Casimir bounds for a Heisenberg magnet in a field on a graph of six sites and seven bonds

Site i has spin sᵢ and spin vector Sᵢ (ħ = 1). Enclose the lowest eigenvalue E₀ of
  H = 2S₁·S₂ + 2S₁·S₃ + 2S₂·S₃ + 2S₂·S₄ + 2S₃·S₄ + S₄·S₅ + S₄·S₆ − 3Σᵢ Sᵢᶻ, with all spins 1/2

Bounds are rounded outwards (lower ones down, upper ones up). Percentages come from the rounded numbers as printed.

Giving each term its own lowest eigenvalue, E₀ ≥ −18. Larger blocks can do better, and the addition of angular momenta solves some of them.

If the spins of two groups of sites add up to p ≥ q, the scalar product of their spin vectors is at least −q(p + 1). Two groups of sites whose spins add up to p and q have, at total spin S, a scalar product of at least [S(S+1) − p(p+1) − q(q+1)]/2. When a block's field μ equals one of its allowed values of S, S(S+1)/2 − μS is least there. Allowing single bonds to take shares of the field, write H as the sum of the left sides in
  2(−S₅ᶻ) ≥ −1
  2(−S₆ᶻ) ≥ −1
  2[S₁·S₂ − (S₁ + S₂)ᶻ] ≥ 2[(2 − 2·(3/4))/2 − 1] = −3/2
  S₁·S₃ ≥ −(1/2)·(3/2) = −3/4
  S₁·S₃ − (S₁ + S₃)ᶻ ≥ (2 − 2·(3/4))/2 − 1 = −3/4
  S₂·S₃ ≥ −3/4
  S₂·S₃ − (S₂ + S₃)ᶻ ≥ −3/4
  2S₂·S₄ ≥ −2·(1/2)·(3/2) = −3/2
  S₃·S₄ ≥ −3/4
  S₃·S₄ − (S₃ + S₄)ᶻ ≥ −3/4
  S₄·S₅ − (S₄ + S₅)ᶻ ≥ −3/4
  S₄·S₆ − (S₄ + S₆)ᶻ ≥ −3/4
The shared terms add up: −2 − 1 = −3 for S₅ᶻ, S₆ᶻ, S₁ᶻ, S₂ᶻ; 1 + 1 = 2 for S₁·S₃, S₂·S₃, S₃·S₄; −1 − 1 − 1 = −3 for S₃ᶻ, S₄ᶻ. So E₀ ≥ −11.

Allowing stars (a site with some of its neighbours), write H as the sum of the left sides in
  (3/2)(−S₅ᶻ) ≥ −3/4
  (3/2)(−S₆ᶻ) ≥ −3/4
  (25/16)[S₁·S₂ − (S₁ + S₂)ᶻ] ≥ (25/16)[(2 − 2·(3/4))/2 − 1] = −75/64
  (23/16)[S₁·S₃ − (S₁ + S₃)ᶻ] ≥ (23/16)[(2 − 2·(3/4))/2 − 1] = −69/64
  (3/4)[S₂·S₃ − (S₂ + S₃)ᶻ] ≥ (3/4)[(2 − 2·(3/4))/2 − 1] = −9/16
  (11/16)[S₂·S₄ − (S₂ + S₄)ᶻ] ≥ (11/16)[(2 − 2·(3/4))/2 − 1] = −33/64
  (13/16)[S₃·S₄ − (S₃ + S₄)ᶻ] ≥ (13/16)[(2 − 2·(3/4))/2 − 1] = −39/64
  (1/4)S₂·(S₃ + S₄) ≥ −(1/4)·(1/2)·2 = −1/4
  (7/16)S₂·(S₁ + S₃ + S₄) ≥ −(7/16)·(1/2)·(5/2) = −35/64
  (9/16)S₃·(S₁ + S₂ + S₄) ≥ −(9/16)·(1/2)·(5/2) = −45/64
  (5/8)S₄·(S₂ + S₃) ≥ −(5/8)·(1/2)·2 = −5/8
  S₄·(S₅ + S₆) − (3/2)(S₄ + S₅ + S₆)ᶻ ≥ (15/4 − 3/4 − 2)/2 − 9/4 = −7/4
Here −3/2 − 1·(3/2) = −3 for S₅ᶻ, S₆ᶻ; 25/16 + 7/16 = 2 for S₁·S₂; −25/16 − 23/16 = −3 for S₁ᶻ; −25/16 − 3/4 − 11/16 = −3 for S₂ᶻ; 23/16 + 9/16 = 2 for S₁·S₃; −23/16 − 3/4 − 13/16 = −3 for S₃ᶻ; 3/4 + 1/4 + 7/16 + 9/16 = 2 for S₂·S₃; 11/16 + 1/4 + 7/16 + 5/8 = 2 for S₂·S₄; −11/16 − 13/16 − 1·(3/2) = −3 for S₄ᶻ; 13/16 + 9/16 + 5/8 = 2 for S₃·S₄. So E₀ ≥ −149/16 = −9.3125.

Over all pairs of a group with total spin S, Σ Sᵢ·Sⱼ = [S(S+1) − Σ sᵢ(sᵢ+1)]/2. Allowing fully connected groups, write H as the sum of the left sides in
  (5/4)(−S₅ᶻ) ≥ −5/8
  (5/4)(−S₆ᶻ) ≥ −5/8
  (9/8)[S₁·S₂ − (S₁ + S₂)ᶻ] ≥ (9/8)[(2 − 2·(3/4))/2 − 1] = −27/32
  (9/8)[S₁·S₃ − (S₁ + S₃)ᶻ] ≥ −27/32
  (5/8)[S₂·S₄ − (S₂ + S₄)ᶻ] ≥ (5/8)[(2 − 2·(3/4))/2 − 1] = −15/32
  (5/8)[S₃·S₄ − (S₃ + S₄)ᶻ] ≥ −15/32
  (1/2)[S₄·(S₅ + S₆) − (3/2)(S₄ + S₅ + S₆)ᶻ] ≥ (1/2)[(15/4 − 3/4 − 2)/2 − 9/4] = −7/8
  (1/4)[S₄·(S₂ + S₅ + S₆) − 2(S₂ + S₄ + S₅ + S₆)ᶻ] ≥ (1/4)[(6 − 3/4 − 15/4)/2 − 4] = −13/16
  (1/4)[S₄·(S₃ + S₅ + S₆) − 2(S₃ + S₄ + S₅ + S₆)ᶻ] ≥ −13/16
  (3/8)[S₁·S₂ + S₁·S₃ + S₂·S₃] ≥ (3/8)(3/4 − 3·(3/4))/2 = −9/32
  (1/2)[S₁·S₂ + S₁·S₃ + S₂·S₃ − (3/2)(S₁ + S₂ + S₃)ᶻ] ≥ (1/2)[(15/4 − 3·(3/4))/2 − 9/4] = −3/4
  (9/8)[S₂·S₃ + S₂·S₄ + S₃·S₄] ≥ (9/8)(3/4 − 3·(3/4))/2 = −27/32
Here −5/4 − (1/2)·(3/2) − (1/4)·2 − (1/4)·2 = −3 for S₅ᶻ, S₆ᶻ; 9/8 + 3/8 + 1/2 = 2 for S₁·S₂, S₁·S₃; −9/8 − 9/8 − (1/2)·(3/2) = −3 for S₁ᶻ; −9/8 − 5/8 − (1/4)·2 − (1/2)·(3/2) = −3 for S₂ᶻ, S₃ᶻ; 5/8 + 1/4 + 9/8 = 2 for S₂·S₄, S₃·S₄; −5/8 − 5/8 − (1/2)·(3/2) − (1/4)·2 − (1/4)·2 = −3 for S₄ᶻ; 1/2 + 1/4 + 1/4 = 1 for S₄·S₅, S₄·S₆; 3/8 + 1/2 + 9/8 = 2 for S₂·S₃. So E₀ ≥ −33/4 = −8.25.

Allowing bipartite blocks (two groups with every bond between them), write H as the sum of the left sides in
  (3/2)(−S₅ᶻ) ≥ −3/4
  (3/2)(−S₆ᶻ) ≥ −3/4
  (6/13)[S₁·S₂ − (S₁ + S₂)ᶻ] ≥ (6/13)[(2 − 2·(3/4))/2 − 1] = −9/26
  (6/13)[S₁·S₃ − (S₁ + S₃)ᶻ] ≥ −9/26
  (1/13)[S₂·(S₁ + S₄) − (3/2)(S₁ + S₂ + S₄)ᶻ] ≥ (1/13)[(15/4 − 3/4 − 2)/2 − 9/4] = −7/52
  (1/13)[S₃·(S₁ + S₄) − (3/2)(S₁ + S₃ + S₄)ᶻ] ≥ −7/52
  S₄·(S₅ + S₆) − (3/2)(S₄ + S₅ + S₆)ᶻ ≥ −7/4
  (10/13)[S₁·S₂ + S₁·S₃ + S₂·S₃ − (3/2)(S₁ + S₂ + S₃)ᶻ] ≥ (10/13)[(15/4 − 3·(3/4))/2 − 9/4] = −15/13
  (11/13)[S₂·S₃ + S₂·S₄ + S₃·S₄] ≥ (11/13)(3/4 − 3·(3/4))/2 = −33/52
  (5/13)[S₂·S₃ + S₂·S₄ + S₃·S₄ − (3/2)(S₂ + S₃ + S₄)ᶻ] ≥ (5/13)[(15/4 − 3·(3/4))/2 − 9/4] = −15/26
  (9/13)[(S₁ + S₄)·(S₂ + S₃) − (S₁ + S₂ + S₃ + S₄)ᶻ] ≥ (9/13)[(2 − 2·2)/2 − 1] = −18/13
Here −3/2 − 1·(3/2) = −3 for S₅ᶻ, S₆ᶻ; 6/13 + 1/13 + 10/13 + 9/13 = 2 for S₁·S₂, S₁·S₃; −6/13 − 6/13 − (1/13)·(3/2) − (1/13)·(3/2) − (10/13)·(3/2) − 9/13 = −3 for S₁ᶻ; −6/13 − (1/13)·(3/2) − (10/13)·(3/2) − (5/13)·(3/2) − 9/13 = −3 for S₂ᶻ, S₃ᶻ; 1/13 + 11/13 + 5/13 + 9/13 = 2 for S₂·S₄, S₃·S₄; −(1/13)·(3/2) − (1/13)·(3/2) − 1·(3/2) − (5/13)·(3/2) − 9/13 = −3 for S₄ᶻ; 10/13 + 11/13 + 5/13 = 2 for S₂·S₃. So E₀ ≥ −207/26 ≥ −7.9616.

For an upper bound, take the state with
  S₂ + S₃ (spin 1) and S₁ + S₄ (spin 1) coupled to spin 1 up, with scalar product −1 and ⟨S₁ᶻ⟩ = ⟨S₂ᶻ⟩ = ⟨S₃ᶻ⟩ = ⟨S₄ᶻ⟩ = 1/4
  S₅ᶻ = S₆ᶻ = 1/2
In a group of sites at its largest spin p, Sᵢ acts as sᵢ/p times the group's spin, and an inner bond gives sᵢsⱼ. The moments follow from a rule: if spins p and q are coupled to total spin S with Sᶻ = S, the first has the mean z component [S(S+1) + p(p+1) − q(q+1)]/(2S + 2). A bond between separate factors of the state gives ⟨Sᵢᶻ⟩⟨Sⱼᶻ⟩. This gives ⟨H⟩ = 2·(−1/4) + 2·(−1/4) + 2·(1/4) + 2·(−1/4) + 2·(−1/4) + (1/4)·(1/2) + (1/4)·(1/2) − 3·2 = −29/4 = −7.25.

Hence −7.9616 ≤ E₀ ≤ −7.25, a gap of 9.8% of the trial energy's depth below the spectrum's mean (at 0). Numerically (uncertified) E₀ ≈ −7.4023, so the lower bound has 79% of the slack.